Two unequal rooms joined by two doors

The hard box 0 < x < 17, 0 < y < 9 has a thin hard wall at x = 9, open for 0 < y < 1 and 2 < y < 6. Bound the lowest levels of the continuum −∇².

Bounds, including those on the lowest level's shift, are rounded outwards (lower ones down, upper ones up). Gaps, percentages and the shift come from the printed numbers.

Without the wall, the first levels are 370π²/23409 = 0.1560 and 613π²/23409 = 0.2585. With the doors shut, the first is 2π²/81 = 0.243694. At energy E, the mode sin qy with q = mπ/9 has κ = √(q² − E), and with unit value at the wall and zero at both ends, its slope drops there by D = κ(coth 9κ + coth 8κ).

Weinstein's method lowers the levels by relaxing ψ = 0 on the wall to the single condition ∫gψ dy = 0. Take g = 3 on (1, 1.25), 3 on (1.25, 1.75), 9 on (1.75, 2), 12 on (6, 6.25) and 2 on (6.25, 9), so that G = ∫g sin qy dy = [3 cos(q) + 6 cos(7q/4) − 9 cos(2q) + 12 cos(6q) − 10 cos(25q/4) − 2 cos(9q)]/q. At E = 0.208:

m | κ | D | G | G²/D ≤
1 | 0.29352i | −0.8262 | 7.378 | −65.88
2 | 0.52857 | 1.057 | −2.567 | 6.24
3 | 0.9427 | 1.885 | 8.3918 | 37.36
4 | 1.3197 | 2.639 | 2.895 | 3.18
5 | 1.6847 | 3.369 | −0.670 | 0.14
6 | 2.044 | 4.088 | −0.409 | 0.05
7 | 2.4005 | 4.801 | −0.546 | 0.07
8 | 2.755 | 5.510 | −6.592 | 7.89
9 | 3.1083 | 6.217 | −0.264 | 0.02
10 | 3.4607 | 6.921 | −0.561 | 0.05

The later terms add at most 8.58, for a total of at most −2.3. A negative total means that the constraint removes the one level below E, so λ₁ ≥ 0.208. From above, let ψ solve −∇²ψ = Eψ in each room. Across the doors it is piecewise linear, with 0 at the ends and 0 at 0.5, 2 at 2.5, 3 at 4 and 2 at 5.5. Its transform is F = [−4 sin(2q) + 10/3 sin(5q/2) + 4/3 sin(4q) + 10/3 sin(11q/2) − 4 sin(6q)]/q². At E = 0.214:

m | κ | D | F | F²D ≤
1 | 0.303567i | −1.0504 | 7.9084 | −65.69
2 | 0.5229 | 1.046 | 2.300 | 5.54
3 | 0.9395 | 1.879 | −4.212 | 33.34
4 | 1.3174 | 2.635 | −1.819 | 8.72
5 | 1.683 | 3.366 | 0.649 | 1.42
6 | 2.0427 | 4.085 | −0.263 | 0.29
7 | 2.3993 | 4.799 | 0.334 | 0.54
8 | 2.754 | 5.508 | 1.027 | 5.81
10 | 3.460 | 6.920 | −0.118 | 0.10
11 | 3.812 | 7.624 | 0.133 | 0.14

The modes that the table skips have F = 0. The later terms add at most 9.71, for a total of at most −0.08. This has the sign of ∫|∇ψ|² − Eψ², so λ₁ ≤ 0.214. With several functions of each kind the sums become matrices, whose negative eigenvalues count the levels. The first row below starts afresh, with a constant g on each piece of wall and a single hat function in each door, and later rows subdivide these, most finely near the wall's tips.

functions g, ψ | λ₁ | λ₂ | λ₃ | λ₄ | λ₁'s gap/shift | time
2, 2 | 0.200 to 0.222 | 0.2608 to 0.2637 | 0.478 to 0.522 | 0.6008 to 0.6092 | 68% | 70 ms
8, 7 | 0.2102 to 0.2129 | 0.2618 to 0.2623 | 0.4959 to 0.5019 | 0.6040 to 0.6052 | 8.4% | 0.1 s
16, 16 | 0.21107 to 0.21170 | 0.2619 to 0.2621 | 0.4977 to 0.4991 | 0.6043 to 0.6046 | 2.0% | 0.2 s
34, 33 | 0.211329 to 0.211392 | 0.2619 to 0.2621 | 0.4982 to 0.4984 | 0.6044 to 0.6046 | 0.20% | 0.3 s

The shift of λ₁ from the shut room is 0.03230 to 0.03237, and the table divides by the first. That is 37% of what removing the wall would give, with 56% of it open.